Fermions at fillings 2/9, 4/11 and 4/5 of the lowest Landau level, with dipolar repulsion

Spin-polarized fermions on the infinite plane are confined to the lowest Landau level, with ν particles per flux quantum. Lengths are in magnetic lengths. Parallel dipoles stand side by side in a frozen Gaussian transverse state with oscillator length 0.4. The net contact term is tuned to zero, and the rest falls as 1/r³. The pair potential is v(r) = (4/√π) ∫₀^∞ s² exp(−s²r²) ds/(1 + 0.32s²)^(3/2). We bound ε, the least interaction energy per particle less the uniform mean field, in this projected model.

Bounds are rounded outwards: lower ones and their terms down, and upper ones (the trial states' energies) up. Gaps and percentages come from the printed numbers.

The guiding centres Rⱼ have a structure factor s = ⟨|Σⱼ exp(ik·Rⱼ)|²⟩/N ≥ 0, averaged over angles and without the mean density's peak. Write x = k² and [f] = ∫s f exp(−x/2) dx. A particle has on average aₘ = 2ν − 2(−1)ᵐ + [Lₘ] ≥ 0 partners of relative angular momentum m, with Laguerre's Lₘ(x). The statistics make aₘ = 0 for even m. Pairs of holes can't be negative in number either, so aₘ ≥ 8 − 4/ν for odd m. With U = v̂/(4π), ε = ε₀ + [U]/2, where ε₀ = −½∫U exp(−x/2) dx = −0.586599, rounded down. Since s ≥ 0, any W ≤ U has [W] ≤ [U]. A certificate is a W whose moment the constraints bound from below. Interval arithmetic proves each inequality for all x > 0.

Those are the pair constraints. For three-fermion operators O, ⟨O†O + OO†⟩ ≥ 0 gives matrix conditions on the same unknowns. T2 is for a pair with odd m and a hole with angular momentum j about it, up to some m + j. Its diagonal is aₘ/4 + [ψ] ≥ 1, where ψ = 2(i!/(i + l)!) xˡ Lᵢ⁽ˡ⁾(x)² exp(−x/2), i = min(m, j) and l = |m − j|. T1 is for three particles, up to some total angular momentum, and starts with 3a₁ + a₃ ≥ 16 − 16/(3ν).

ν = 2/9.
W = 0.625L₀ + 0.083L₁ + 0.018L₂ + 0.005L₃ = 0.731 − 0.134x + 0.033x²/2 − 0.005x³/6 ≤ U

x | 0.5 | 1 | 1.9 | 4 | 7.7 | 10 | 15
U | 0.7113 | 0.6241 | 0.5309 | 0.4139 | 0.3114 | 0.2728 | 0.2172
W | 0.6680 | 0.6127 | 0.5302 | 0.4057 | 0.2970 | 0.2077 | −0.3790

So [W] = 1.11 − 1.462ν + 0.083a₁ + 0.005a₃, and ε ≥ −0.58660 + 0.39255 = −0.19405.

ν = 4/11. Use T2 for m = 1 and j = 2, with ψ = x(2 − x)² exp(−x/2). The optimum with pair constraints alone violates it, with a₁/4 + [ψ] = 0.971.
W = 0.609L₀ + 0.07525L₁ + 0.012L₂ + 0.002L₃ + 0.005ψ = 0.69825 − 0.10525x + 0.018x²/2 − 0.002x³/6 + 0.005ψ ≤ U

x | 0.5 | 1 | 2.6 | 4 | 6.4 | 9.7 | 15
U | 0.7113 | 0.6241 | 0.4822 | 0.4139 | 0.3397 | 0.2772 | 0.2172
W | 0.6522 | 0.6047 | 0.4809 | 0.4107 | 0.3312 | 0.2424 | 0.0265

So [W] ≥ 0.58734 + 0.068a₁ + 0.005(a₁/4 + [ψ] − 1) + 0.002(3a₁ + a₃ − 4/3), and ε ≥ −0.58660 + 0.29367 = −0.29293.

ν = 4/5.
W = 0.628L₀ + 0.085L₁ + 0.019L₂ + 0.005L₃ = 0.737 − 0.138x + 0.034x²/2 − 0.005x³/6 ≤ U

x | 0.5 | 1 | 1.8 | 4 | 7.6 | 10 | 15
U | 0.7113 | 0.6241 | 0.5391 | 0.4139 | 0.3134 | 0.2728 | 0.2172
W | 0.6721 | 0.6152 | 0.5388 | 0.4037 | 0.3043 | 0.2237 | −0.3205

So [W] = 0.2048 + 0.085(a₁ − 3) + 0.005(a₃ − 3), and ε ≥ −0.586599 + 0.102400 = −0.484199.

Upper bounds come from Hartree–Fock states. Uniform occupation gives νε₀, and each density wave adds its direct energy less its exchange. Each crystal starts as named and is iterated towards self-consistency, which changes its pattern where marked.

State | ν = 2/9 | ν = 4/11 | ν = 4/5
uniform occupation | −0.1303 | −0.2133 | −0.46927
stripes | −0.1718 (period 4.3) | −0.2581 (period 3.9) | −0.47918 (period 4.4)
triangular Wigner crystal | −0.1845 | −0.2694 | −0.48214 (of holes)
triangular crystal of 2-particle bubbles | −0.1784 (relaxed to a honeycomb) | −0.2443 | −0.48090 (of holes, relaxed to a honeycomb)

Optimized lower bounds follow, first from the pair constraints up to a given m, and last with one group of them left out.

Constraints | ν = 2/9 | ν = 4/11 | ν = 4/5 | Time
s ≥ 0 alone | −0.5866 | −0.5866 | −0.58660 | –
m ≤ 1 | −0.2102 | −0.2989 | −0.48892 | 0.05 s
m ≤ 3 | −0.1923 | −0.2926 | −0.48393 | 0.06 s
m ≤ 5 | −0.1900 | −0.2919 | −0.48319 | 0.09 s
m ≤ 7 | −0.1899 | −0.2919 | −0.48309 | 0.08 s
m ≤ 11 | −0.1898 | −0.2913 | −0.48309 | 0.07 s
m ≤ 15 | −0.1898 | −0.2912 | −0.48307 | 0.1 s
m ≤ 19 | −0.1897 | −0.2912 | −0.48306 | 0.1 s
pairs and T1 to 15 | −0.1897 | −0.2907 | −0.48306 | 0.4 s
pairs and T2 to 4 | −0.1897 | −0.2911 | −0.48306 | 0.2 s
pairs and T2 to 10 | −0.1895 | −0.2881 | −0.48304 | 1 s
pairs and T1 to 15 and T2 to 16 | −0.1889 | −0.2879 | −0.48295 | 1.9 s
m ≤ 19 without the statistics' zeros | −0.1898 | −0.2924 | −0.48307 | –
m ≤ 19 without aₘ ≥ 0 | −0.2575 | −0.3174 | −0.48306 | –
m ≤ 19 without hole pairs | – | – | −0.50197 | –

With gaps relative to the best trial state's gain over uniform occupation:
At ν = 2/9, −0.1889 ≤ ε ≤ −0.1845 (8.1%); T1 and T2 close 15% of the gap that pairs leave.
At ν = 4/11, −0.2879 ≤ ε ≤ −0.2694 (33%); T1 and T2 close 15% of the gap that pairs leave.
At ν = 4/5, −0.48295 ≤ ε ≤ −0.48214 (6.3%); T1 and T2 close 12% of the gap that pairs leave.

The first amplitudes at the relaxations' optima are uncertified, and 0 means under 0.0005.

m | 1 | 3 | 5 | 7
pseudopotential Vₘ | 0.117 | 0.0251 | 0.0115 | 0.00692
ν = 2/9: aₘ with pair constraints | 0 | 0 | 0 | 3.39
with T1 and T2 | 0 | 0 | 1.10 | 1.07
in the best trial state | 0.03 | 0.31 | 1.03 | 1.63
ν = 4/11: aₘ with pair constraints | 0 | 1.09 | 4.73 | 0.66
with T1 and T2 | 0 | 2.10 | 2.29 | 1.33
in the best trial state | 0.41 | 1.70 | 2.13 | 1.38
ν = 4/5: aₘ with pair constraints | 3.00 | 3.00 | 3.00 | 3.21
with T1 and T2 | 3.00 | 3.00 | 3.07 | 3.34
in the best trial state | 3.00 | 3.04 | 3.18 | 3.34